The scattering length of the Pöschl–Teller potential in the s wave, bounded by its Born series

In the continuum in three dimensions, H = −∇² + g v(r) (ħ = 1, mass ½), with v(r) = sech²(r). At zero energy and ℓ = 0 the radial function R approaches 1 − a/r. How tightly do N Born terms confine a at g = −1.8 and g = 6, and what changes with ℓ = 1?

Bounds are rounded outwards (lower ones down, upper ones up), as is the limit on the eigenvalues x, but coefficients in formulas go to the nearest. Percentages, except shares of μ, come from the printed numbers.

In the Born series a = m₀g − m₁g² + m₂g³ − …, each order inserts v and the zero-energy Green function 1/max(r, s) once more. Piecewise Taylor polynomials enclose these nested integrals in 0.4 s:

m₀ = ∫ r² v dr ≈ 0.8224670
m₁ ≈ 0.3795899, m₂ ≈ 0.1878531, m₃ ≈ 0.09377862, m₄ ≈ 0.04687736, m₅ ≈ 0.02343770, m₆ ≈ 0.01171877

These are moments of a positive measure μ on the eigenvalues x of the Birman–Schwinger kernel K = √v (−∇²)⁻¹ √v, and a = ∫ g dμ/(1 + gx). Here Tr K ≈ 0.69315 and Tr K² ≈ 0.25864, which exceeds each x², so 0 < x < 1/1.96. For g > −1.96, Jensen's inequality for dμ shows that 0.822467g/(1 + 0.461526g) is below a for repulsion and above it for attraction. For x dμ it gives a ≤ 0.822467g − 0.379590g²/(1 + 0.494884g). For (1 − 1.96x)dμ, whose mean is (m₁ − 1.96m₂)/(m₀ − 1.96m₁) ≈ 0.145249, it gives a ≥ 0.109702g/(1 + 0.145249g) + 0.712765g/(1 + 25g/49). With m₀m₂ − m₁² ≈ 0.010415, m₀m₃ − m₁m₂ ≈ 0.0058227 and m₁m₃ − m₂² ≈ 0.00030863, the two-point Gauss rule sharpens the first formula to (0.822467g + 0.0802467g²)/(1 + 0.559094g + 0.0296345g²). Decimals are shown rounded, while these formulas, the Born sums and the bounds use unrounded ones. The tables use such rules for N moments, fixing nodes at the ends of the range as needed (Radau, Lobatto), and gaps are relative to a as found by direct integration.

At g = −1.8 the sector has no bound state, since 1.8 < 1.96:
N | Born sum | lower | upper | gap
1 | −1.480 | −18.2 | −1.4 | 123%
2 | −2.710 | −16.6 | −8.7 | 58%
3 | −3.806 | −16.0 | −12.74 | 24%
4 | −4.790 | −15.4 | −13.613 | 13%
5 | −5.676 | −13.95 | −13.6461 | 2.2%
6 | −6.473 | −13.664 | −13.647696 | 0.12%
7 | −7.191 | −13.64803 | −13.64772324 | 0.0022%
Direct integration (uncertified) gives −13.64772388, so the four-term sum misses by 65% and the Gauss rule by 0.25%.

At g = 6 the series diverges, its radius being below m₀/m₁ ≈ 2.167:
N | Born sum | lower | upper | gap
1 | 4.935 | 1.21 | 4.94 | 258%
2 | −8.730 | 1.30 | 1.57 | 19%
3 | 31.85 | 1.404 | 1.493 | 6.2%
4 | −89.69 | 1.4431 | 1.472 | 2.0%
5 | 274.8 | 1.4439 | 1.44638 | 0.17%
6 | −818.7 | 1.445986 | 1.44627 | 0.020%
7 | 2462 | 1.445990 | 1.4460044 | 0.0010%
Direct integration (uncertified) gives 1.4460031, so the upper bound has 90% of the slack at N = 4.

With ℓ = 1, R approaches r − a/r²:
m₀ = ∫ r⁴ v dr/3 ≈ 0.9470328
m₁ ≈ 0.05771121, m₂ ≈ 0.005343957, m₃ ≈ 0.0005455820
Now Tr K ≈ 0.23105 and Tr K² ≈ 0.013794, so 0 < x < 1/8.5. For g > −8.5, 0.591919g/(1 + 0.0269176g) + 0.355114g/(1 + 2g/17) ≤ a ≤ 0.947033g − 0.0577112g²/(1 + 0.0925983g). At g = −1.8 that is −1.93064 ≤ a ≤ −1.92904, around the integrated −1.929878, a gap of 0.083% instead of 24%. The Gauss rule (0.947033g + 0.0562827g²)/(1 + 0.120370g + 0.00169236g²) gives a ≤ −1.929853. Numerically, the largest x is 1/9.359 instead of 1/2.000, and its share of μ 46% instead of 91%.